Raising a lower bound with dressed operators: two Ge–H σ bonds of germylene with its Ge–H2 and Ge–H3 bonds stretched to 3.70 Å

Germylene (GeH₂, SMILES [GeH2]), with its Ge–H2 and Ge–H3 bonds stretched from 1.61 to 3.70 Å. We keep 4 electrons in 4 localized RHF/def2-SVP orbitals, and freeze the other 30. Filled in the mean field: 1 = σ(Ge–H2), 2 = σ(Ge–H3). Empty: 3 = σ*(Ge–H2), 4 = σ*(Ge–H3).

Let a_p and b_p remove an up and a down electron from orbital p, and E_pq = a_p†a_q + b_p†b_q. Then H = Σ h_pq E_pq + ½ Σ (pq|rs) (E_pq E_rs − δ_qr E_ps) is defined by these rounded integrals, with h_pq = h_qp and (pq|rs) = (qp|rs) = (rs|pq). Any others are set to zero. That can drop small repulsion integrals, apart from their mean field, which we add to h. With that and the rounding, this H is only a model of the active space. Energies are in millihartree.
h11 = −894, h22 = −894, h33 = −857, h44 = −857, h12 = −2, h13 = 16, h14 = −2, h23 = −2, h24 = 16, h34 = −1
(11|11) = 332, (11|22) = 146, (11|33) = 307, (11|44) = 169, (22|22) = 332, (22|33) = 169, (22|44) = 307, (33|33) = 319, (33|44) = 205, (44|44) = 319
(12|12) = 3, (13|13) = 143, (14|14) = 4, (23|23) = 4, (24|24) = 143, (34|34) = 9
(11|13) = −88, (11|14) = 2, (11|24) = 38, (22|13) = 38, (22|23) = 2, (22|24) = −88, (33|13) = −32, (33|24) = 58, (44|13) = 58, (44|24) = −32
(12|14) = 3, (12|23) = 3, (12|34) = 4, (13|14) = −2, (13|24) = 30, (14|23) = 4, (14|34) = 6, (23|24) = −2, (23|34) = 6

E₀ is the lowest energy of this finite-basis H for N↑ = 2 up and N↓ = 2 down electrons. Write u_p = a_p†a_p and d_p = b_p†b_p for the occupations. ⟨H⟩ is linear in the moments, the expectation values of normal-ordered products, which make up the reduced density matrices (RDMs). As H is real, we can take the state to be real, so that a product and its adjoint have the same moment. We also average every state over exchanging up and down, so that ⟨d1⟩ = ⟨u1⟩ and so on. Minimizing ⟨H⟩ over all values of the moments that meet a chosen set of necessary conditions is a semidefinite program, and gives a lower bound (the variational 2-RDM method, or bootstrap).

The N-representability conditions that we impose are:
- Sum rules: ⟨(N↑ − 2)X⟩ = ⟨(N↓ − 2)X⟩ = 0, where X is 1, a_p†a_q or b_p†b_q.
- The square O†O has ⟨O†O⟩ ≥ 0 for every real combination O of the operators in a chosen basis, so that their moment matrix ⟨A†B⟩ is positive semidefinite. It has a block for each way of changing N↑ and N↓, up to exchanging them: a†a (with b†b and 1), a†b, aa, ba, a†a†, a†b†, a and a†. Complete blocks give the P (pair), Q (hole pair) and G (particle–hole) conditions.

For a cubic operator O, the three-body terms cancel in the anticommutator {O†, O} = O†O + OO†, which we take as its square. So ⟨{O†, O}⟩ ≥ 0 is one more condition on the same moments (Erdahl). Cubic operators in the basis get blocks of their own, with entries ⟨{A†, B}⟩. The blocks are a†aa (with b†ba) and b†aa, which if complete give the T2 condition, and aaa and baa, which give T1.

This H is small enough to diagonalize, so we do that first. To make a trial state, we take the main kets of the exact lowest state, and optimize and round their amplitudes. This trial state, which we don't normalize, gives an upper bound. In its kets, pq creates the singlet pair a_p†b_q† + a_q†b_p†, and pp creates a_p†b_p†.
ψ = 100|11 22⟩ − 63|11 44⟩ − 63|22 33⟩ + 39|33 44⟩ + 28|12 34⟩ + 14|13 24⟩ + 11|11 24⟩ + 11|13 22⟩ − 6|13 44⟩ − 6|24 33⟩ + |11 34⟩ + |22 34⟩
Its energy is U ≈ −2516.693, and its correlation energy, counted from its first ket, is 183. The orbitals hold 1.39, 1.39, 0.61 and 0.61 electrons. By the gap we mean U minus the lower bound, and by a gain or loss a rise or fall of the lower bound. We also use E₀ to judge our progress and decide when to stop.

We start with every linear and quadratic operator in the basis. The bound is then −2519.663.

The solver's cost grows with the size of the moment matrix, so here we add dressed operators: fixed combinations of up to 8 terms, each of which takes only one row. To find candidates, we take the matrix that each cubic block would have if it were complete, as 1 − θ times its value at the minimizer plus θ times its value in ψ. We search it for small submatrices with a negative eigenvalue, and round the lowest eigenvectors of the most promising. There are three ways to use each: imposing only its own square, adding it to the basis as one operator, so that it can mix with the others in its block, and adding each of its terms separately. Each way includes the one before. At each step we try each candidate as one operator, and keep the one that gains most. Afterwards we compare the three ways for the winner and a random sample of the others. Choices are made before rounding, and ties or very near ties are broken arbitrarily. Gains, losses and computed bounds follow from the rounded gaps, so a very small gain or loss shows as zero. Moments, matrix entries, weights and other diagnostics are each rounded from unrounded values, so they can disagree in the last digits, or show as zero when small. Numbers are computed in floating point unless they are called proved. Proved bounds are rounded outwards, and the windows between them come from the printed numbers, as do percentages. By the minimizer we mean the optimal moments, taken near their analytic centre if they aren't unique.

The dual solution is a certificate: it writes ⟨H⟩ as the bound plus nonnegative terms, such as weighted squares. A term's slack is its value in ψ, so the slacks add up to the gap and show where the bound, or ψ, falls short. In a tight certificate, an operator's square can therefore have a large weight only if the operator nearly annihilates ψ. A certificate's split into squares isn't unique, so squares that we quote in different places can come from different splits. If a square averages to −v at the minimizer, forcing it up to zero should raise the bound by about kv²/2, where k is its stiffness. A new operator often gains more than that, since it allows other squares too. One extra solve gives the stiffness of every square: 1/k = gᵀ(∇²Φ)⁻¹g, where g is the gradient of that average with respect to the independent moments, and Φ = −μ Σ log det is the interior-point solver's barrier, summed over the blocks and scalar inequalities, at the central path's point with μ = gap/200.

Step 1. The gap is 2.970. We try 15 candidates, and show 5.
Slack in each block or other part of the certificate, leaving out any that rounds to zero: a†a 1.32, a†b 0.85, aa 0.04, ba 0.64, a†a† 0.04, a†b† 0.08.
Terms with most slack, taking at most one from each block: the square of b4a3 + b3a4 + 0.4 b4a1 + 0.4 b3a2 + … with weight 11 has 0.6; the square of a1†a3 + a2†a4 + b1†b3 + b2†b4 + … with weight 48 has 0.5; the square of a1†b3 − a2†b4 + 0.7 a1†b1 − 0.7 a2†b2 + … with weight 3.2 has 0.5.
θ | O | ⟨{O†, O}⟩ | in ψ | k | kv²/2 | gain from its square | as one operator | as separate terms
0 | b2†b3a2 + 0.7 b2†b1a2 − 0.6 u2a3 + 0.6 d2a3 + 0.4 b2†b4a1 + 0.3 b2†b4a3 + 0.3 b2†b1a4 + 0.3 b2†b3a4 | −0.13 | 0.068 | 37 | 0.31 | 0.293 | 0.293 | 0.319
0.7 | a1†a4a2 − 0.7 b1†b2a4 − 0.6 b3†b4a4 − 0.1 b3†b2a4 | −0.047 | 0.0007 | 43 | 0.047 | 0.047 | 0.047 | 0.246
0 | b1†a3a1 + 0.9 b3†a3a1 − 0.8 b2†a3a2 − 0.6 b4†a4a1 + 0.6 b4†a4a3 − 0.5 b2†a4a1 − 0.3 b4†a3a2 | −0.18 | 0.030 | 46 | 0.75 | 0.636 | 0.636 | 0.790
0.7 | b1†a3a1 + b3†a3a1 − 0.9 b2†a3a2 − 0.7 b2†a4a1 − 0.7 b4†a4a1 + 0.7 b4†a4a3 − 0.5 b4†a3a2 | −0.20 | 0.003 | 32 | 0.64 | 0.591 | 0.591 | 0.790
0.7 | b1a4a2 + 0.8 b2a4a1 + 0.6 b2a3a2 | −0.051 | 0.0005 | 34 | 0.044 | 0.052 | 0.052 | 0.124
We keep b1†a3a1 + 0.9 b3†a3a1 − 0.8 b2†a3a2 − 0.6 b4†a4a1 + 0.6 b4†a4a3 − 0.5 b2†a4a1 − 0.3 b4†a3a2. To see why b3†a3a1 and b4†a3a2 go together, note that b3†a3a1|12 34⟩ = −b4†a3a2|22 33⟩. These kets have amplitudes 28 and −63 in ψ, so they cancel in b3†a3a1 − 0.44 b4†a3a2. Its square averages to 0.0015 in ψ, against 0.070 for b3†a3a1 alone.

Step 2. The gap is 2.334. We try 16 candidates, and show 6.
The minimizer has ⟨a1†b2†b1a4⟩ = −0.013 (0.021 in ψ; coefficient 12 in ⟨H⟩, counting every term with this moment). For A = b2a3a1, B = b1a4a3 and C = b3a4a3,
⟨{A†, A}⟩ = 1 − ⟨u1⟩ − ⟨u2⟩ − ⟨u3⟩ + ⟨u1u3⟩ + ⟨u1d2⟩ + ⟨u2d3⟩ = 0.04
⟨{A†, B}⟩ = −⟨a1†b2†b1a4⟩ = 0.013, ⟨{B†, B}⟩ = 1 − ⟨u1⟩ − ⟨u3⟩ − ⟨u4⟩ + ⟨u1d3⟩ + ⟨u1d4⟩ + ⟨u3u4⟩ = 0.00
⟨{A†, C}⟩ = −⟨a1†b2†b3a4⟩ = 0.18, ⟨{B†, C}⟩ = −⟨a1†a3⟩ + ⟨d3a1†a3⟩ + ⟨d4a1†a3⟩ = −0.07, ⟨{C†, C}⟩ = 1 − 2⟨u3⟩ − ⟨u4⟩ + ⟨u3u4⟩ + ⟨u3d3⟩ + ⟨u3d4⟩ = 0.55
So O = A − 0.9B − 0.4C has ⟨{O†, O}⟩ = −0.090, against 0.022 in ψ.
θ | O | ⟨{O†, O}⟩ | in ψ | k | kv²/2 | gain from its square | as one operator | as separate terms
0 | b4†a4a2 − 0.7 b3†a4a3 − 0.5 b1†a4a1 − 0.3 b3†a4a1 − 0.2 b4†a4a1 + 0.1 b3†a2a1 | −0.094 | 0.019 | 47 | 0.21 | 0.125 | 0.128 | 0.241
0 | b4†a4a2 − 0.8 b3†a4a3 − 0.3 b3†a4a1 | −0.064 | 0.018 | 41 | 0.084 | 0.050 | 0.053 | 0.085
0 | b2†a4a2 + 0.6 b1†a2a1 − 0.5 b3†a3a2 − 0.4 b1†a3a2 | −0.075 | 0.014 | 62 | 0.17 | 0.099 | 0.103 | 0.149
0 | b2†a4a2 + 0.9 b1†a2a1 + 0.4 b3†a2a1 | −0.082 | 0.022 | 40 | 0.13 | 0.081 | 0.089 | 0.105
0.7 | b4a3a1 + 0.5 b3a2a1 − 0.5 b2a3a1 + 0.4 b1a3a2 + 0.4 b3a3a2 + 0.1 b4a3a2 | −0.086 | 0.0011 | 48 | 0.18 | 0.096 | 0.096 | 0.201
0 | b2a3a1 − 0.9 b1a4a3 − 0.4 b3a4a3 | −0.090 | 0.022 | 40 | 0.16 | 0.081 | 0.081 | 0.094
We keep b4†a4a2 − 0.7 b3†a4a3 − 0.5 b1†a4a1 − 0.3 b3†a4a1 − 0.2 b4†a4a1 + 0.1 b3†a2a1. Note that b4†a4a2|12 34⟩ = −b3†a4a1|11 44⟩. These kets have amplitudes 28 and −63 in ψ, so they cancel in b4†a4a2 − 0.44 b3†a4a1. Its square averages to 0.0015 in ψ, against 0.070 for b4†a4a2 alone.

Step 3. The gap is 2.206. We try 14 candidates, and show 6.
Slack by part: a†a 1.20, a†b 0.27, aa 0.01, ba 0.42, a†a† 0.01, a†b† 0.09, b†aa 0.21.
The minimizer has ⟨d3a2†a4⟩ = −0.028 (−0.004 in ψ; coefficient 232 in ⟨H⟩) and ⟨a1†b3†b2a4⟩ = −0.024 (0.000 in ψ; coefficient 16 in ⟨H⟩). For A = b3†a4a3, B = b2†a3a1 and C = b3†a3a2,
⟨{A†, A}⟩ = ⟨u3⟩ + ⟨u3u4⟩ − ⟨u3d3⟩ − ⟨u3d4⟩ = 0.007
⟨{A†, B}⟩ = ⟨a1†b3†b2a4⟩ = −0.024, ⟨{B†, B}⟩ = ⟨u2⟩ + ⟨u1u3⟩ − ⟨u1d2⟩ − ⟨u2d3⟩ = 0.00
⟨{A†, C}⟩ = −⟨u3a2†a4⟩ + ⟨d3a2†a4⟩ = −0.051, ⟨{B†, C}⟩ = −⟨a1†b3†b2a2⟩ = 0.01, ⟨{C†, C}⟩ = ⟨u3⟩ + ⟨u2u3⟩ − ⟨u2d3⟩ − ⟨u3d3⟩ = 0.05
So O = A + 0.6B + 0.6C has ⟨{O†, O}⟩ = −0.058, against 0.0079 in ψ.
θ | O | ⟨{O†, O}⟩ | in ψ | k | kv²/2 | gain from its square | as one operator | as separate terms
0 | b3†b2a3 + 0.5 b3†b4a3 + 0.2 a1†a4a3 − 0.2 a4†a3a1 + 0.2 b3†b4a1 + 0.1 b3†b1a2 | −0.076 | 0.037 | 34 | 0.10 | 0.046 | 0.046 | 0.059
0.7 | b4†b1a3 − 0.6 b2†b1a3 − 0.2 b2†b1a1 | −0.052 | 0.0026 | 69 | 0.093 | 0.071 | 0.071 | 0.084
0 | b3†a4a3 + 0.5 b3†a3a2 + 0.4 b2†a3a1 + 0.3 b1†a4a1 − 0.3 b3†a3a1 + 0.2 b1†a3a2 | −0.075 | 0.0070 | 58 | 0.16 | 0.080 | 0.094 | 0.217
0 | b3†a4a3 + 0.7 b3†a3a2 | −0.041 | 0.0068 | 64 | 0.054 | 0.053 | 0.060 | 0.073
0 | b3†a4a3 + 0.6 b2†a3a1 + 0.6 b3†a3a2 | −0.058 | 0.0079 | 58 | 0.10 | 0.070 | 0.071 | 0.092
0.7 | b3a2a1 + 0.5 b3a4a1 − 0.3 b2a4a2 − 0.2 b1a2a1 + 0.2 b1a4a1 + 0.1 b3a3a2 | −0.062 | 0.0038 | 78 | 0.15 | 0.077 | 0.077 | 0.141
We keep b3†a4a3 + 0.5 b3†a3a2 + 0.4 b2†a3a1 + 0.3 b1†a4a1 − 0.3 b3†a3a1 + 0.2 b1†a3a2. Note that b3†a4a3|13 24⟩ = b1†a3a2|22 33⟩. These kets have amplitudes 14 and −63 in ψ, so they cancel in b3†a4a3 + 0.22 b1†a3a2. Its square averages to 0.010 in ψ, against 0.024 for b3†a4a3 alone.

Step 4. The gap is 2.112. We try 16 candidates, and show 6.
Terms with most slack: the square of a1†a3 + b1†b3 + 0.98 a2†a4 + 0.98 b2†b4 + … with weight 48 has 0.6; the square of b4a3 + b3a4 + 0.39 b2a1 + 0.39 b1a2 + … with weight 6.7 has 0.34; the square of b1†a3a1 + 0.93 b3†a3a1 − 0.8 b2†a3a2 + 0.6 b4†a4a3 + … with weight 5.3 has 0.17.
The minimizer has ⟨a1†a3†a4a2⟩ = 0.026 (0.000 in ψ; coefficient 0 in ⟨H⟩) and ⟨u2u4⟩ = 0.027 (0.035 in ψ). For A = b4a4a2 and B = b4a3a1,
⟨{A†, A}⟩ = 1 − ⟨u2⟩ − 2⟨u4⟩ + ⟨u2u4⟩ + ⟨u2d4⟩ + ⟨u4d4⟩ = −0.001
⟨{A†, B}⟩ = ⟨a1†a3†a4a2⟩ = 0.026, ⟨{B†, B}⟩ = 1 − ⟨u1⟩ − ⟨u3⟩ − ⟨u4⟩ + ⟨u1u3⟩ + ⟨u1d4⟩ + ⟨u3d4⟩ = 0.05
So O = A − 0.4B has ⟨{O†, O}⟩ = −0.014, against 0.011 in ψ.
θ | O | ⟨{O†, O}⟩ | in ψ | k | kv²/2 | gain from its square | as one operator | as separate terms
0 | a3†a4a2 − 0.9 b3†b2a4 + 0.6 a1†a4a2 + 0.5 b1†b2a4 + 0.4 b1†b2a2 + 0.3 b3†b2a2 − 0.3 b3†b4a2 | −0.084 | 0.0048 | 28 | 0.10 | 0.106 | 0.106 | 0.309
0 | b3†a3a1 − 0.6 b3†a4a2 − 0.4 b4†a3a2 | −0.036 | 0.0019 | 91 | 0.059 | 0.050 | 0.077 | 0.126
0 | b2†a4a2 − 0.6 b3†a3a2 − 0.6 b3†a4a3 − 0.4 b1†a3a2 | −0.050 | 0.0041 | 80 | 0.10 | 0.081 | 0.097 | 0.179
0.7 | b4a4a2 + 0.9 b3a4a2 − 0.8 b4a3a1 + 0.8 b3a4a1 − 0.7 b1a4a3 + 0.4 b4a4a1 | −0.13 | 0.001 | 7.7 | 0.065 | 0.032 | 0.032 | 0.097
0 | b3a4a2 + 0.4 b4a4a1 | −0.019 | 0.0019 | 110 | 0.020 | 0.014 | 0.014 | 0.014
0 | b4a4a2 − 0.4 b4a3a1 | −0.014 | 0.011 | 530 | 0.052 | 0.033 | 0.033 | 0.050
We keep a3†a4a2 − 0.9 b3†b2a4 + 0.6 a1†a4a2 + 0.5 b1†b2a4 + 0.4 b1†b2a2 + 0.3 b3†b2a2 − 0.3 b3†b4a2. Note that a1†a4a2|12 34⟩ = −b3†b2a2|11 22⟩. These kets have amplitudes 28 and 100 in ψ, so they cancel in a1†a4a2 + 0.28 b3†b2a2. Its square averages to 0.014 in ψ, against 0.070 for a1†a4a2 alone.

Step 5. The gap is 2.006. We try 16 candidates, and show 5.
θ | O | ⟨{O†, O}⟩ | in ψ | k | kv²/2 | gain from its square | as one operator | as separate terms
0 | b4†b1a4 − 0.8 b4†b3a4 − 0.7 u4a3 + 0.7 d4a3 + 0.6 u4a1 − 0.6 d4a1 + 0.4 b3†b1a3 | −0.16 | 0.019 | 4.7 | 0.060 | 0.042 | 0.070 | 0.109
0.7 | a1†a4a2 + 0.6 b3†b4a2 + 0.4 b3†b2a4 − 0.3 b3†b4a4 | −0.038 | 0.0008 | 53 | 0.038 | 0.022 | 0.023 | 0.043
0 | b4†a4a3 + 0.9 b3†a3a1 + 0.8 b4†a4a1 − 0.7 b1†a3a1 − 0.5 b3†a4a2 | −0.13 | 0.004 | 11 | 0.093 | 0.086 | 0.097 | 0.224
0 | b4a2a1 − 0.9 b3a4a2 + 0.8 b4a3a2 + 0.7 b1a4a2 + 0.5 b3a3a1 | −0.13 | 0.004 | 11 | 0.093 | 0.086 | 0.086 | 0.118
0.7 | b4a2a1 + 0.8 b4a3a2 + 0.7 b1a4a2 − 0.7 b3a4a2 | −0.10 | 0.001 | 13 | 0.065 | 0.049 | 0.049 | 0.056
We keep b4†a4a3 + 0.9 b3†a3a1 + 0.8 b4†a4a1 − 0.7 b1†a3a1 − 0.5 b3†a4a2.

Step 6. The gap is 1.909. We try 14 candidates, and show 4.
The minimizer has ⟨u1d4⟩ = 0.251 (0.228 in ψ) and ⟨a3†b4†b3a4⟩ = 0.047 (0.035 in ψ; coefficient 18 in ⟨H⟩). For A = b4†b3a1, B = a4†a3a1 and C = b1†b2a1,
⟨{A†, A}⟩ = ⟨u4⟩ + ⟨u1d3⟩ − ⟨u1d4⟩ − ⟨u3u4⟩ = 0.021
⟨{A†, B}⟩ = ⟨a3†b4†b3a4⟩ = 0.047, ⟨{B†, B}⟩ = ⟨u4⟩ + ⟨u1u3⟩ − ⟨u1u4⟩ − ⟨u3u4⟩ = 0.050
⟨{A†, C}⟩ = ⟨a1†a3†a4a2⟩ = 0.023, ⟨{B†, C}⟩ = ⟨a1†b3†b4a2⟩ = −0.008, ⟨{C†, C}⟩ = ⟨u1⟩ − ⟨u1u2⟩ − ⟨u1d1⟩ + ⟨u1d2⟩ = 0.07
So O = A − 0.7B − 0.3C has ⟨{O†, O}⟩ = −0.031, against 0.018 in ψ.
θ | O | ⟨{O†, O}⟩ | in ψ | k | kv²/2 | gain from its square | as one operator | as separate terms
0 | b4†b3a1 − 0.7 a4†a3a1 − 0.3 b1†b2a1 | −0.031 | 0.018 | 37 | 0.018 | 0.019 | 0.027 | 0.035
0.7 | b4†b3a1 + 0.5 b2†b3a1 + 0.2 b2†b1a1 | −0.023 | 0.0013 | 80 | 0.021 | 0.018 | 0.018 | 0.022
0 | b1†a4a1 − 0.8 b2†a3a1 + 0.6 b2†a4a2 + 0.6 b3†a4a3 + 0.5 b1†a4a2 − 0.2 b3†a2a1 | −0.10 | 0.009 | 12 | 0.060 | 0.039 | 0.058 | 0.200
0.7 | b2†a3a1 − 0.8 b1†a4a1 − 0.8 b2†a4a2 − 0.7 b3†a4a3 | −0.078 | 0.0003 | 10 | 0.030 | 0.023 | 0.023 | 0.133
We keep b1†a4a1 − 0.8 b2†a3a1 + 0.6 b2†a4a2 + 0.6 b3†a4a3 + 0.5 b1†a4a2 − 0.2 b3†a2a1. Note that b1†a4a1|12 34⟩ = b3†a2a1|11 22⟩ and b1†a4a1|13 24⟩ = −b3†a2a1|11 22⟩. In ψ, |12 34⟩, |13 24⟩ and |11 22⟩ have amplitudes 28, 14 and 100, so they cancel in b1†a4a1 − 0.14 b3†a2a1. Its square averages to 0.0087 in ψ, against 0.024 for b1†a4a1 alone.

Step 7. The gap is 1.851. We try 16 candidates, and show 6.
The minimizer has ⟨u2d4⟩ = 0.049 (0.025 in ψ) and ⟨a1†b3†b2a4⟩ = −0.014 (0.000 in ψ; coefficient 16 in ⟨H⟩). For A = b3†a4a3, B = b2†a4a2 and C = b2†a3a1,
⟨{A†, A}⟩ = ⟨u3⟩ + ⟨u3u4⟩ − ⟨u3d3⟩ − ⟨u3d4⟩ = 0.032
⟨{A†, B}⟩ = −⟨a2†b3†b2a3⟩ = −0.045, ⟨{B†, B}⟩ = ⟨u2⟩ + ⟨u2u4⟩ − ⟨u2d2⟩ − ⟨u2d4⟩ = 0.027
⟨{A†, C}⟩ = ⟨a1†b3†b2a4⟩ = −0.014, ⟨{B†, C}⟩ = ⟨a1†a3†a4a2⟩ = 0.001, ⟨{C†, C}⟩ = ⟨u2⟩ + ⟨u1u3⟩ − ⟨u1d2⟩ − ⟨u2d3⟩ = 0.00
So O = A + 0.9B + 0.7C has ⟨{O†, O}⟩ = −0.045, against 0.018 in ψ.
θ | O | ⟨{O†, O}⟩ | in ψ | k | kv²/2 | gain from its square | as one operator | as separate terms
0.7 | b2†a4a2 + b3†a4a3 + 0.8 b2†a3a1 + 0.5 b1†a4a1 − 0.5 b3†a3a2 − 0.5 b4†a4a2 | −0.092 | 0.0017 | 9.3 | 0.039 | 0.037 | 0.075 | 0.170
0 | b2†a4a2 + 0.7 b3†a4a3 + 0.6 b2†a3a1 + 0.5 b1†a4a1 | −0.053 | 0.011 | 25 | 0.035 | 0.032 | 0.063 | 0.124
0 | b3†a4a3 + 0.9 b2†a4a2 + 0.7 b2†a3a1 | −0.045 | 0.018 | 26 | 0.026 | 0.019 | 0.067 | 0.106
0.7 | b2a3a1 + b2a4a2 − 0.9 b3a2a1 − 0.7 b1a3a2 | −0.075 | 0.0032 | 10 | 0.028 | 0.024 | 0.024 | 0.040
0 | b2a3a1 − 0.7 b3a2a1 + 0.6 b2a4a2 − 0.5 b1a3a2 | −0.053 | 0.011 | 25 | 0.035 | 0.032 | 0.032 | 0.040
0 | b3a2a1 − 0.9 b2a3a1 − 0.7 b2a4a2 | −0.046 | 0.018 | 26 | 0.028 | 0.019 | 0.019 | 0.037
We keep b2†a4a2 + b3†a4a3 + 0.8 b2†a3a1 + 0.5 b1†a4a1 − 0.5 b3†a3a2 − 0.5 b4†a4a2.

Step 8. The gap is 1.776. We try 16 candidates, and show 6.
The minimizer has ⟨a1†b2†b1a4⟩ = −0.006 (0.021 in ψ; coefficient 12 in ⟨H⟩) and ⟨u3u4⟩ = 0.049 (0.080 in ψ). For A = b1a4a3, B = b2a3a1, C = b3a4a3 and D = b3a3a2,
⟨{A†, A}⟩ = 1 − ⟨u1⟩ − ⟨u3⟩ − ⟨u4⟩ + ⟨u1d3⟩ + ⟨u1d4⟩ + ⟨u3u4⟩ = 0.021
⟨{A†, B}⟩ = −⟨a1†b2†b1a4⟩ = 0.006, ⟨{B†, B}⟩ = 1 − ⟨u1⟩ − ⟨u2⟩ − ⟨u3⟩ + ⟨u1u3⟩ + ⟨u1d2⟩ + ⟨u2d3⟩ = 0.034
⟨{A†, C}⟩ = −⟨a1†a3⟩ + ⟨d3a1†a3⟩ + ⟨d4a1†a3⟩ = −0.068, ⟨{B†, C}⟩ = −⟨a1†b2†b3a4⟩ = 0.126, ⟨{C†, C}⟩ = 1 − 2⟨u3⟩ − ⟨u4⟩ + ⟨u3u4⟩ + ⟨u3d3⟩ + ⟨u3d4⟩ = 0.46
⟨{A†, D}⟩ = −⟨a1†b4†b2a3⟩ = 0.080, ⟨{B†, D}⟩ = ⟨a1†b2†b3a2⟩ = 0.01, ⟨{C†, D}⟩ = ⟨a2†a4⟩ − ⟨u3a2†a4⟩ − ⟨d3a2†a4⟩ = 0.02, ⟨{D†, D}⟩ = 1 − ⟨u2⟩ − 2⟨u3⟩ + ⟨u2u3⟩ + ⟨u2d3⟩ + ⟨u3d3⟩ = 0.42
So O = A − 0.9B + 0.4C − 0.2D has ⟨{O†, O}⟩ = −0.049, against 0.013 in ψ.
θ | O | ⟨{O†, O}⟩ | in ψ | k | kv²/2 | gain from its square | as one operator | as separate terms
0 | b3†b2a4 + 0.8 a3†a4a2 | −0.023 | 0.013 | 23 | 0.006 | 0.003 | 0.008 | 0.008
0 | b2†a4a2 + 0.9 b1†a2a1 + 0.8 b3†a4a3 + 0.3 b3†a2a1 + 0.3 b3†a3a2 − 0.1 b1†a4a3 | −0.082 | 0.011 | 10 | 0.034 | 0.015 | 0.121 | 0.404
0.7 | b3†a4a3 + 0.9 b1†a2a1 + 0.9 b2†a4a2 − 0.5 b3†a4a2 + 0.4 b3†a3a2 − 0.4 b4†a4a2 + 0.3 b3†a2a1 | −0.10 | 0.005 | 7.2 | 0.036 | 0.017 | 0.118 | 0.309
0 | b2a3a1 − 0.9 b1a4a3 − 0.8 b3a2a1 − 0.3 b3a4a1 − 0.3 b3a4a3 + 0.1 b1a2a1 | −0.082 | 0.011 | 10 | 0.034 | 0.015 | 0.015 | 0.121
0.7 | b3a2a1 − 0.9 b2a3a1 + 0.9 b1a4a3 + 0.5 b3a3a1 + 0.4 b4a3a1 + 0.4 b3a4a1 + 0.3 b3a4a3 | −0.10 | 0.005 | 7.2 | 0.036 | 0.017 | 0.017 | 0.129
0 | b1a4a3 − 0.9 b2a3a1 + 0.4 b3a4a3 − 0.2 b3a3a2 | −0.049 | 0.013 | 35 | 0.042 | 0.017 | 0.017 | 0.022
We keep b2†a4a2 + 0.9 b1†a2a1 + 0.8 b3†a4a3 + 0.3 b3†a2a1 + 0.3 b3†a3a2 − 0.1 b1†a4a3.

Step 9. The gap is 1.655. We try 16 candidates, and show 4.
The minimizer has ⟨u3u4⟩ = 0.048 (0.080 in ψ). For A = b3†a4a3, B = b4†a4a2 and C = b1†a3a2,
⟨{A†, A}⟩ = ⟨u3⟩ + ⟨u3u4⟩ − ⟨u3d3⟩ − ⟨u3d4⟩ = 0.017
⟨{A†, B}⟩ = −⟨a2†b3†b4a3⟩ = 0.025, ⟨{B†, B}⟩ = ⟨u4⟩ + ⟨u2u4⟩ − ⟨u2d4⟩ − ⟨u4d4⟩ = 0.049
⟨{A†, C}⟩ = ⟨a1†b4†b2a3⟩ = −0.083, ⟨{B†, C}⟩ = −⟨a1†b4†b3a4⟩ = 0.03, ⟨{C†, C}⟩ = ⟨u1⟩ − ⟨u1d2⟩ − ⟨u1d3⟩ + ⟨u2u3⟩ = 0.44
So O = A − 0.5B + 0.2C has ⟨{O†, O}⟩ = −0.017, against 0.0023 in ψ.
θ | O | ⟨{O†, O}⟩ | in ψ | k | kv²/2 | gain from its square | as one operator | as separate terms
0 | b2†b3a1 + 0.7 a4†a3a1 − 0.3 b4†b3a1 − 0.2 a2†a3a1 − 0.2 b4†b3a3 + 0.1 b1†b4a1 | −0.024 | 0.0046 | 75 | 0.022 | 0.019 | 0.020 | 0.031
0.7 | b2†b3a1 + 0.5 a4†a3a1 − 0.3 b4†b3a1 + 0.2 b4†b1a3 − 0.2 b4†b3a3 + 0.1 b2†b3a3 | −0.020 | 0.0015 | 160 | 0.032 | 0.026 | 0.026 | 0.027
0 | b3†a4a3 − 0.5 b4†a4a2 + 0.2 b1†a3a2 | −0.017 | 0.0023 | 240 | 0.035 | 0.025 | 0.084 | 0.143
0.7 | b3a2a1 − 0.6 b2a3a1 + 0.6 b3a3a1 − 0.4 b3a4a1 + 0.4 b2a4a2 + 0.3 b4a3a1 − 0.1 b1a2a1 | −0.037 | 0.0003 | 46 | 0.031 | 0.022 | 0.022 | 0.025
We keep b3†a4a3 − 0.5 b4†a4a2 + 0.2 b1†a3a2.

Step 10. The gap is 1.571. We try 15 candidates, and show 5.
Slack by part: a†a 0.67, a†b 0.05, ba 0.39, a†b† 0.07, a†aa 0.02, b†aa 0.37.
Terms with most slack: the square of a2†a4 + b2†b4 + 0.63 a4†a2 + 0.72 + … with weight 75 has 0.46; the square of b4a3 + b3a4 + 0.42 b2a1 + 0.42 b1a2 + … with weight 8.7 has 0.36.
The minimizer has ⟨u3u4⟩ = 0.049 (0.080 in ψ) and ⟨u2d3⟩ = 0.255 (0.228 in ψ). For A = b2†a3a2, B = b4†a4a3 and C = b2†a4a3,
⟨{A†, A}⟩ = ⟨u2⟩ + ⟨u2u3⟩ − ⟨u2d2⟩ − ⟨u2d3⟩ = 0.0341
⟨{A†, B}⟩ = ⟨a2†b4†b2a4⟩ = −0.0227, ⟨{B†, B}⟩ = ⟨u4⟩ + ⟨u3u4⟩ − ⟨u3d4⟩ − ⟨u4d4⟩ = 0.0373
⟨{A†, C}⟩ = ⟨d2a2†a4⟩ − ⟨u3a2†a4⟩ = 0.0508, ⟨{B†, C}⟩ = ⟨a2†a4⟩ − ⟨d3a2†a4⟩ − ⟨d4a2†a4⟩ = 0.0670, ⟨{C†, C}⟩ = ⟨u2⟩ − ⟨u2d3⟩ − ⟨u2d4⟩ + ⟨u3u4⟩ = 0.447
So O = A + B − 0.3C has ⟨{O†, O}⟩ = −0.0045, against 0.0035 in ψ.
θ | O | ⟨{O†, O}⟩ | in ψ | k | kv²/2 | gain from its square | as one operator | as separate terms
0 | b2†a3a2 + b4†a4a3 − 0.3 b2†a4a3 | −0.0045 | 0.0035 | 5700 | 0.058 | 0.064 | 0.116 | 0.221
0 | b3a3a1 + 0.7 b1a3a2 + 0.5 b3a2a1 − 0.5 b2a3a1 | −0.030 | 0.0010 | 75 | 0.034 | 0.026 | 0.026 | 0.030
0.7 | b2a4a1 − b3a4a1 + 0.7 b1a4a3 − 0.6 b1a4a2 − 0.4 b3a3a2 − 0.1 b2a2a1 | −0.045 | 0.0010 | 15 | 0.015 | 0.011 | 0.011 | 0.018
0 | b4a2a1 + b2a4a1 − 0.3 b2a2a1 | −0.0045 | 0.0035 | 5700 | 0.058 | 0.064 | 0.064 | 0.101
0 | b3a3a1 + 0.9 b1a3a2 − 0.5 b2a3a1 | −0.024 | 0.0058 | 100 | 0.029 | 0.024 | 0.024 | 0.024
We keep b2†a3a2 + b4†a4a3 − 0.3 b2†a4a3.

Step 11. The gap is 1.455. We try 16 candidates, and show 6.
The minimizer has ⟨u4d4⟩ = 0.243 (0.248 in ψ) and ⟨u2u4⟩ = 0.030 (0.035 in ψ). For A = b4a4a2 and B = b3a4a1,
⟨{A†, A}⟩ = 1 − ⟨u2⟩ − 2⟨u4⟩ + ⟨u2u4⟩ + ⟨u2d4⟩ + ⟨u4d4⟩ = −0.0022
⟨{A†, B}⟩ = ⟨a1†b3†b4a2⟩ = 0.005, ⟨{B†, B}⟩ = 1 − ⟨u1⟩ − ⟨u3⟩ − ⟨u4⟩ + ⟨u1u4⟩ + ⟨u1d3⟩ + ⟨u3d4⟩ = 0.03
So O = A − 0.2B has ⟨{O†, O}⟩ = −0.0030, against 0.0010 in ψ.
θ | O | ⟨{O†, O}⟩ | in ψ | k | kv²/2 | gain from its square | as one operator | as separate terms
0 | b1†a4a1 − 0.9 b1†a4a2 + 0.7 b2†a4a2 − 0.5 b3†a4a2 + 0.2 b1†a4a3 − 0.2 b4†a4a2 + 0.1 b1†a3a1 | −0.024 | 0.0034 | 49 | 0.014 | 0.009 | 0.083 | 0.347
0 | b2†a2a1 − 0.8 b4†a4a1 + 0.2 b4†a2a1 | −0.0047 | 0.00059 | 6500 | 0.072 | 0.065 | 0.102 | 0.187
0.7 | b1a3a2 + 0.9 b1a3a1 − 0.7 b2a3a1 + 0.7 b3a3a1 + 0.1 b1a2a1 + 0.04 b3a4a3 | −0.023 | 0.0007 | 50 | 0.013 | 0.009 | 0.009 | 0.059
0.7 | b1a3a2 + 0.8 b3a3a1 − 0.6 b2a3a1 + 0.1 b1a2a1 | −0.012 | 0.0006 | 220 | 0.016 | 0.013 | 0.013 | 0.016
0 | b2a4a3 − 0.8 b4a3a2 + 0.2 b4a4a3 | −0.0047 | 0.00059 | 6500 | 0.072 | 0.065 | 0.065 | 0.070
0 | b4a4a2 − 0.2 b3a4a1 | −0.0030 | 0.0010 | 7600 | 0.034 | 0.040 | 0.040 | 0.065
We keep b2†a2a1 − 0.8 b4†a4a1 + 0.2 b4†a2a1.

Step 12. The gap is 1.353. We try 16 candidates, and show 5.
The minimizer has ⟨u1u3⟩ = 0.029 (0.035 in ψ) and ⟨a1†b3†b2a4⟩ = −0.005 (0.000 in ψ; coefficient 16 in ⟨H⟩). For A = b3a3a1 and B = b2a4a3,
⟨{A†, A}⟩ = 1 − ⟨u1⟩ − 2⟨u3⟩ + ⟨u1u3⟩ + ⟨u1d3⟩ + ⟨u3d3⟩ = −0.0005
⟨{A†, B}⟩ = −⟨a1†b3†b2a4⟩ = 0.0052, ⟨{B†, B}⟩ = 1 − ⟨u2⟩ − ⟨u3⟩ − ⟨u4⟩ + ⟨u2d3⟩ + ⟨u2d4⟩ + ⟨u3u4⟩ = 0.030
So O = A − 0.2B has ⟨{O†, O}⟩ = −0.0014, against 0.0010 in ψ.
θ | O | ⟨{O†, O}⟩ | in ψ | k | kv²/2 | gain from its square | as one operator | as separate terms
0.7 | b4†b1a3 − 0.8 b2†b1a3 − 0.5 a2†a3a1 + 0.3 a4†a3a1 − 0.1 b2†b1a1 − 0.1 b2†b3a3 − 0.1 b4†b1a1 | −0.019 | 0.0021 | 190 | 0.034 | 0.058 | 0.058 | 0.095
0 | b1†a4a1 + 0.8 b1†a2a1 + 0.5 b2†a4a2 − 0.4 b4†a4a2 | −0.016 | 0.011 | 99 | 0.013 | 0.018 | 0.052 | 0.193
0.7 | b1†a4a1 + 0.6 b1†a2a1 + 0.4 b2†a4a2 − 0.4 b4†a4a2 + 0.13 b1†a4a3 | −0.014 | 0.0011 | 250 | 0.025 | 0.040 | 0.080 | 0.348
0.7 | b1a3a2 + 0.6 b1a4a3 − 0.4 b2a3a1 + 0.4 b4a3a1 + 0.13 b1a2a1 | −0.014 | 0.0011 | 250 | 0.025 | 0.040 | 0.040 | 0.043
0 | b3a3a1 − 0.2 b2a4a3 | −0.0014 | 0.0010 | 9700 | 0.010 | 0.010 | 0.010 | 0.016
We keep b1†a4a1 + 0.6 b1†a2a1 + 0.4 b2†a4a2 − 0.4 b4†a4a2 + 0.13 b1†a4a3.

Step 13. The gap is 1.273. We try 15 candidates, and show 6.
The minimizer has ⟨u1d4⟩ = 0.260 (0.228 in ψ) and ⟨u3u4⟩ = 0.045 (0.080 in ψ). For A = b4†a3a1, B = b4†a4a3, C = b2†a3a2 and D = b2†a4a3,
⟨{A†, A}⟩ = ⟨u4⟩ + ⟨u1u3⟩ − ⟨u1d4⟩ − ⟨u3d4⟩ = −0.0006
⟨{A†, B}⟩ = −⟨u3a1†a4⟩ + ⟨d4a1†a4⟩ = 0.0017, ⟨{B†, B}⟩ = ⟨u4⟩ + ⟨u3u4⟩ − ⟨u3d4⟩ − ⟨u4d4⟩ = 0.0296
⟨{A†, C}⟩ = −⟨a1†b2†b4a2⟩ = 0.0008, ⟨{B†, C}⟩ = ⟨a2†b4†b2a4⟩ = −0.0188, ⟨{C†, C}⟩ = ⟨u2⟩ + ⟨u2u3⟩ − ⟨u2d2⟩ − ⟨u2d3⟩ = 0.0319
⟨{A†, D}⟩ = ⟨a1†b2†b4a4⟩ = −0.003, ⟨{B†, D}⟩ = ⟨a2†a4⟩ − ⟨d3a2†a4⟩ − ⟨d4a2†a4⟩ = 0.061, ⟨{C†, D}⟩ = ⟨d2a2†a4⟩ − ⟨u3a2†a4⟩ = 0.045, ⟨{D†, D}⟩ = ⟨u2⟩ − ⟨u2d3⟩ − ⟨u2d4⟩ + ⟨u3u4⟩ = 0.45
So O = A − 0.8B − 0.7C + 0.2D has ⟨{O†, O}⟩ = −0.0062, against 0.00064 in ψ.
θ | O | ⟨{O†, O}⟩ | in ψ | k | kv²/2 | gain from its square | as one operator | as separate terms
0 | b4†b3a1 + 0.9 b4†b1a3 − 0.5 b2†b3a1 − 0.4 b4†b1a1 − 0.3 a4†a3a1 − 0.03 b4†b3a3 | −0.0051 | 0.0057 | 2500 | 0.033 | 0.035 | 0.035 | 0.092
0.7 | b4†b1a3 − 0.5 a2†a3a1 − 0.2 b2†b1a1 + 0.2 b4†b3a3 − 0.15 b4†b1a1 | −0.0046 | 0.00060 | 1900 | 0.020 | 0.022 | 0.022 | 0.055
0 | b1†a2a1 + 0.8 b2†a4a2 − 0.6 b1†a4a1 + 0.6 b4†a4a2 − 0.4 b1†a3a2 − 0.4 b3†a4a1 + 0.26 b3†a2a1 | −0.017 | 0.0043 | 260 | 0.038 | 0.041 | 0.092 | 0.431
0.7 | b1†a2a1 + 0.9 b2†a4a2 + 0.9 b4†a4a2 − 0.8 b1†a4a1 − 0.7 b1†a3a2 − 0.6 b3†a4a3 − 0.5 b3†a4a1 + 0.2 b3†a2a1 | −0.030 | 0.0009 | 61 | 0.027 | 0.028 | 0.093 | 0.431
0.7 | b2†a4a2 − b3†a3a2 + 0.8 b1†a2a1 − 0.4 b1†a3a2 − 0.34 b3†a4a1 | −0.013 | 0.0016 | 360 | 0.030 | 0.027 | 0.101 | 0.402
0 | b4†a3a1 − 0.8 b4†a4a3 − 0.7 b2†a3a2 + 0.2 b2†a4a3 | −0.0062 | 0.00064 | 2200 | 0.042 | 0.051 | 0.125 | 0.244
We keep b4†a3a1 − 0.8 b4†a4a3 − 0.7 b2†a3a2 + 0.2 b2†a4a3.

Step 14. The gap is 1.148. We try 16 candidates, and show 6.
Terms with most slack: the square of b1†a2a1 + 0.95 b3†a3a2 − 0.85 b1†a4a1 + 0.77 b3†a4a3 + … with weight 18 has 0.26; the square of b4a3 + b3a4 + 0.45 b2a1 + 0.45 b1a2 + … with weight 5.7 has 0.22.
The minimizer has ⟨u3u4⟩ = 0.045 (0.080 in ψ) and ⟨u1d4⟩ = 0.260 (0.228 in ψ). For A = b3†a4a3, B = b1†a4a1 and C = b1†a4a3,
⟨{A†, A}⟩ = ⟨u3⟩ + ⟨u3u4⟩ − ⟨u3d3⟩ − ⟨u3d4⟩ = 0.0266
⟨{A†, B}⟩ = −⟨a1†b3†b1a3⟩ = 0.0144, ⟨{B†, B}⟩ = ⟨u1⟩ + ⟨u1u4⟩ − ⟨u1d1⟩ − ⟨u1d4⟩ = 0.0283
⟨{A†, C}⟩ = ⟨a1†a3⟩ − ⟨d3a1†a3⟩ − ⟨d4a1†a3⟩ = 0.0652, ⟨{B†, C}⟩ = −⟨d1a1†a3⟩ + ⟨u4a1†a3⟩ = −0.0476, ⟨{C†, C}⟩ = ⟨u1⟩ − ⟨u1d3⟩ − ⟨u1d4⟩ + ⟨u3u4⟩ = 0.451
So O = A − 0.9B − 0.24C has ⟨{O†, O}⟩ = −0.0023, against 0.00068 in ψ.
θ | O | ⟨{O†, O}⟩ | in ψ | k | kv²/2 | gain from its square | as one operator | as separate terms
0 | u4a2 − 0.9 b2†b4a4 + 0.8 d4a2 − 0.5 d1a2 − 0.3 d2a2 − 0.27 b1†b4a3 + 0.23 b3†b4a1 | −0.0055 | 0.036 | 130 | 0.002 | 0.002 | 0.002 | 0.003
0 | b1†a2a1 + b4†a4a2 + 0.9 b2†a4a2 − 0.8 b1†a4a1 − 0.6 b3†a4a1 − 0.5 b1†a3a2 + 0.3 b3†a2a1 | −0.023 | 0.0047 | 82 | 0.022 | 0.020 | 0.070 | 0.336
0.7 | b3†a3a1 + 0.7 b1†a3a1 − 0.7 b2†a3a2 − 0.7 b4†a4a1 − 0.53 b4†a3a2 − 0.5 b2†a4a1 + 0.5 b4†a4a3 | −0.018 | 0.0017 | 230 | 0.037 | 0.030 | 0.074 | 0.230
0.7 | b3†a3a1 − 0.9 b2†a3a2 + 0.7 b4†a4a3 − 0.4 b2†a4a1 − 0.4 b4†a3a2 | −0.010 | 0.0004 | 320 | 0.016 | 0.018 | 0.071 | 0.214
0 | b3†a4a3 − 0.9 b1†a4a1 − 0.24 b1†a4a3 | −0.0023 | 0.00068 | 21000 | 0.056 | 0.049 | 0.158 | 0.215
0.7 | b3a4a2 + 0.7 b2a4a1 + 0.7 b4a3a2 + 0.7 b1a4a2 + 0.53 b4a4a1 − 0.5 b4a2a1 + 0.5 b2a3a2 | −0.018 | 0.0017 | 230 | 0.037 | 0.030 | 0.030 | 0.066
We keep b3†a4a3 − 0.9 b1†a4a1 − 0.24 b1†a4a3.

With 14 dressed operators, the bound is −2517.683 and the gap is 0.990. We stop here to keep the program small. The operators' squares alone would leave a gap of 1.762, and their separate terms (31 operators) would leave 0.654.
For comparison, a greedy search with up to 14 plain operators, which also adds many operators at once and prunes them, picks these, with the gap after each: b1a2a1, b2a2a1, b3a2a1, b4a2a1, b4a3a1, b2a4a1, b4a4a1, b1a3a2, b4a3a2, b3a4a2 and b3a4a3 → 1.626; b2a3a2 and b1a4a2 → 1.159; b3a3a2 → 1.024.

Completing every cubic block would leave a gap of 0.240.

The sum-of-squares certificate for the conditions that we chose, rounded to rational numbers and verified in exact arithmetic, proves E₀ ≥ −2517.684. These are some of its main squares:
weight | operator | slack
155 | a1†b1† + 0.54 a3†b3† − 0.45 a1†b3† − 0.45 a3†b1† + … | 0.02
146 | a2†b2† + 0.54 a4†b4† − 0.41 a2†b4† − 0.41 a4†b2† + … | 0.02
80 | u2 + d2 + 0.93 u4 − 1.97 + … | 0.08
30 | a2†a4 + b2†b4 + 0.93 a1†a3 + 0.93 b1†b3 + … | 0.12
27 | b3a3 + 0.67 b1a1 + 0.44 b4a4 − 0.27 b3a1 + … | 0.01
9.3 | b4a4 + 0.65 b2a2 + 0.17 b4a3 + 0.17 b3a4 + … | 0.01

With the trial state, we have proved −2517.684 ≤ E₀ ≤ −2516.693, a window of 0.991, or 0.54% of ψ's correlation energy. Our earlier diagonalization gave E₀ ≈ −2516.735, so the lower bound is off by 0.949 and the upper by 0.042.